Exact dimer ground states of a spin-1 chain with one dimer per cell

Each cell n ∈ ℤ has spins aₙ and bₙ of length 1 (ħ = 1), in that order. With Tₙ = aₙ + bₙ,

H = D + λV, D = Σₙ 0.5 Tₙ², V = Σₙ [bₙ·Tₙ₊₁ + bₙ₊₂·Tₙ].

Singlets on these dimers have energy 0. Bracket the range −λ₋ ≤ λ ≤ λ₊ in which no state is lower.

Bounds are rounded outwards (lower ones down, upper ones up). Percentages come from the printed bounds.

If C is a spin, or a sum of spins, outside a dimer of total spin T, and has length at most ℓ, then −r T²/2 ≤ C·T ≤ ℓ T²/2, with r = 1 for ℓ = ½ and ℓ + 1 otherwise, the triplet being the worst case. H ≥ 0 as long as each dimer's term in D pays for its terms in λV.

For λ > 0, the terms of V, grouped by dimer, obey (bₙ₋₁ + bₙ₊₂)·Tₙ ≥ −3 Tₙ²/2, so λ₊ ≥ 1/3. H is also the sum of the translates of

0.25 T₁² + 0.125 T₂² + 0.125 T₃² + λ[0.5 b₁·T₂ + 0.5 b₂·T₃ + b₃·T₁],

which on a₁…b₃ first turns negative at |λ| = 0.3576 for total spin 0, 0.3569 for 1, 0.4823 for 2 and 0.6985 for 3 (and no sooner for any other), so λ₊ ≥ 0.356.

Any state with ⟨λV⟩ < 0 wins once |λ| > ⟨D⟩/|⟨V⟩|. Trial states that gained little or nothing are left out. As a product state that repeats every cell, couple b₁ with a₂ to a singlet, so that ⟨b₁·a₂⟩ = −2. Per cell this has ⟨D⟩ = 2 and ⟨V⟩ = −2, so λ₊ ≤ 1. The best state of a finite run, with singlets elsewhere, gives λ₊ ≤ 0.7277 on a₁…b₃ (total spin 0) and 0.5823 on a₁…b₄ (1). Matrix-product states of bond dimension χ give λ₊ ≤ 1.4918/2.5987 ≤ 0.5741 (χ = 4), 0.9676/1.8895 ≤ 0.5121 (χ = 8), 0.7377/1.4979 ≤ 0.4925 (χ = 16) and 0.7179/1.4772 ≤ 0.486 (χ = 32). The shares printed above for a₁…b₃ are rounded, so its optimized bound below is higher. Sharing each term among its copies in a cluster, equally or optimally, gives these lower bounds on λ₊:

best cluster tried of each length | equal shares | optimized | short of 0.486 by | time
a₁…b₃ | 0.314 | 0.357 | 27% | 0.1 s
b₁…b₄ | 0.238 | 0.363 | 25% | 0.5 s
a₁…b₄ | 0.350 | 0.395 | 19% | 5 s

So 0.395 ≤ λ₊ ≤ 0.486. The lower bound comes from the row a₁…b₄, and the upper from the state with χ = 32, by separate certificates that are not printed.

For λ < 0, the terms of −V, grouped by dimer, obey −(bₙ₋₁ + bₙ₊₂)·Tₙ ≥ −2 Tₙ²/2, so λ₋ ≥ 1/2. H is also the sum of the translates of

0.26 T₁² + 0.12 T₂² + 0.12 T₃² + λ[0.5 b₁·T₂ + 0.5 b₂·T₃ + b₃·T₁],

which on a₁…b₃ first turns negative at |λ| = 0.5614 for total spin 1, 0.5574 for 2, 0.5923 for 3 and 0.6483 for 4 (and no sooner for any other), so λ₋ ≥ 0.557.

As a product state that repeats every cell, point a₁, b₁ up. Per cell this has ⟨D⟩ = 3 and ⟨V⟩ = 4, so λ₋ ≤ 3/4. Matrix-product states give λ₋ ≤ 2.7238/3.7087 ≤ 0.7345 (χ = 1), 2.2785/3.2327 ≤ 0.7049 (χ = 4), 1.1856/1.8787 ≤ 0.6311 (χ = 8), 0.8363/1.3642 ≤ 0.6131 (χ = 16) and 0.8266/1.3569 ≤ 0.6092 (χ = 32). The shares printed above for a₁…b₃ are rounded, so its optimized bound below is higher. Clusters give these lower bounds on λ₋:

best cluster tried of each length | equal shares | optimized | short of 0.6092 by | time
a₁…b₃ | 0.441 | 0.559 | 8.2% | 0.1 s
a₁…a₄ | 0.441 | 0.559 | 8.2% | 0.4 s
a₁…b₄ | 0.468 | 0.572 | 6.1% | 4 s

So 0.572 ≤ λ₋ ≤ 0.6092. The lower bound comes from the row a₁…b₄, and the upper from the state with χ = 32, by separate certificates that are not printed.